Three different atoms in a one-dimensional trap

Atoms A, B and C of masses 1, 6 and 3 move on a continuous line, each in a harmonic trap with ħ = ω = 1. Pairs repel by gδ(x − x′), with g(AB) = 10, g(AC) = 5 and g(BC) = 0.5. E is the lowest level of odd parity of the internal motion, without the centre of mass's ½.

Bounds are rounded outwards (lower ones down, upper ones up). Gaps come from the printed numbers.

In mass-scaled coordinates this is a plane oscillator, where a pair of reduced mass μ makes a δ line of strength γ = g√μ: 10√(6/7) = 9.2582 for AB, 5√(3/4) = 4.3301 for AC and 0.5√2 = 0.70711 for BC. Each ordering fills a wedge of angle φ, with cos²φ = (6/7) × (3/4)/1² = 9/14 (36.70°) for BAC, cos²φ = (6/7) × 2/6² = 1/21 (77.40°) for ABC and cos²φ = (3/4) × 2/3² = 1/6 (65.91°) for ACB. Free levels are 2, 2, 4, 4, 4, 4, 6, 6, …, and hard cores on all three pairs give 1 + 180°/77.40° in ABC, so 2 ≤ E ≤ 3.326.

In the free states with (1, 0) and (0, 1) quanta along and across AB, √π V = 9.2582 × [[1, 0], [0, 0]] + 4.3301 × [[9/14, 0.4792], [0.4792, 5/14]] + 0.70711 × [[1/21, −0.2130], [−0.2130, 20/21]] ≈ [[12.076, 1.924], [1.924, 2.220]], with eigenvalues 1.858 and 12.438, so first order estimates 2 + 1.858/√π = 3.048.

Weinstein weakens each line by letting it act on only n Hermite modes. With G their free resolvent, each negative eigenvalue of 1/γ + G(ε) is a level lifted above ε. Take ε = 2.52 and the mode x exp(−x²/2), which leaves 1.02 for the motion across. On one line G = Γ(−0.26)/2Γ(0.24) = −0.6294. Between lines whose directions differ by θ, √π G = Σⱼ C(2j, j) 4⁻ʲ cos²ʲ⁻¹θ (cos²θ − 2j sin²θ)/(2j + 2 − ε):
AB and AC, θ = 36.70°: √(9/14) × [−1/0.52 − (1/28)/1.48 − (297/1568)/3.48 − (1215/6272)/5.48 − 0.161/7.48 + …], so the whole series gives G = −0.9462
AB and BC, θ = 77.40°: √(1/21) × [−1/0.52 − (13/14)/1.48 − (79/1176)/3.48 − (85/21168)/5.48 − 0.000224/7.48 + …], so G = −0.3165
AC and BC, θ = 180° − 65.91°: −√(1/6) × [−1/0.52 − (3/4)/1.48 − (19/96)/3.48 − (145/3456)/5.48 − 0.00823/7.48 + …], so G = 0.5748.
On AB, AC and BC, 1/γ + G = [[0.1080 − 0.6294, −0.9462, −0.3165], [−0.9462, 0.2309 − 0.6294, 0.5748], [−0.3165, 0.5748, 1.4142 − 0.6294]], with eigenvalues −1.42, −0.0092 and 1.30. Of two free levels under 2.52, none can stay, so E ≥ 2.52. At 2.57, [[−0.418, −0.871, −0.298], [−0.871, −0.295, 0.540], [−0.298, 0.540, 0.888]] lifts one of two, too few.

Rayleigh–Ritz with polynomials in each wedge's polar coordinates gives upper bounds. Gaps are relative to the shift from 2, about 0.530.
n | trial functions | lower | upper | gap | time
1 | 6 | 2.524 | 2.607 | 16% | 0.13 s
2 | 18 | 2.5288 | 2.5316 | 0.53% | 0.14 s
4 | 60 | 2.52969 | 2.53000 | 0.058% | 0.17 s
8 | 126 | 2.529895 | 2.529963 | 0.013% | 0.26 s
16 | 270 | 2.529943 | 2.529959 | 0.0030% | 0.53 s
32 | 432 | 2.5299550 | 2.5299585 | 0.00066% | 1.4 s
So 2.5299550 ≤ E ≤ 2.5299585. Eight modes give 2.224 without AB (whose trial ⟨V⟩ is 0.021), 2.281 without AC (whose trial ⟨V⟩ is 0.036) and 2.180 without BC (whose trial ⟨V⟩ is 0.267).

The same methods enclose the other low levels of this symmetry.
level | free | bounds (lower at n = 8) | all cores hard
second | 2 | [3.382774, 3.382819] | 1 + 180°/65.91° ≈ 3.731 in ACB
third | 4 | [4.47350, 4.47369] | 3 + 180°/77.40° ≈ 5.326 in ABC
fourth | 4 | [4.861616, 4.861620] | 1 + 360°/77.40° ≈ 5.651 in ABC
fifth | 4 | [5.216345, 5.216384] | 3 + 180°/65.91° ≈ 5.731 in ACB
sixth | 4 | [5.38135, 5.38152] | 1 + 180°/36.70° ≈ 5.905 in BAC

Scaling all couplings:
g(AB), g(AC), g(BC) | lower at n = 16 | upper
1, 0.5, 0.05 | 2.0920192 | 2.0920194
5, 2.5, 0.25 | 2.3348987 | 2.3349041
20, 10, 1 | 2.774099 | 2.774124
100, 50, 5 | 3.204535 | 3.204546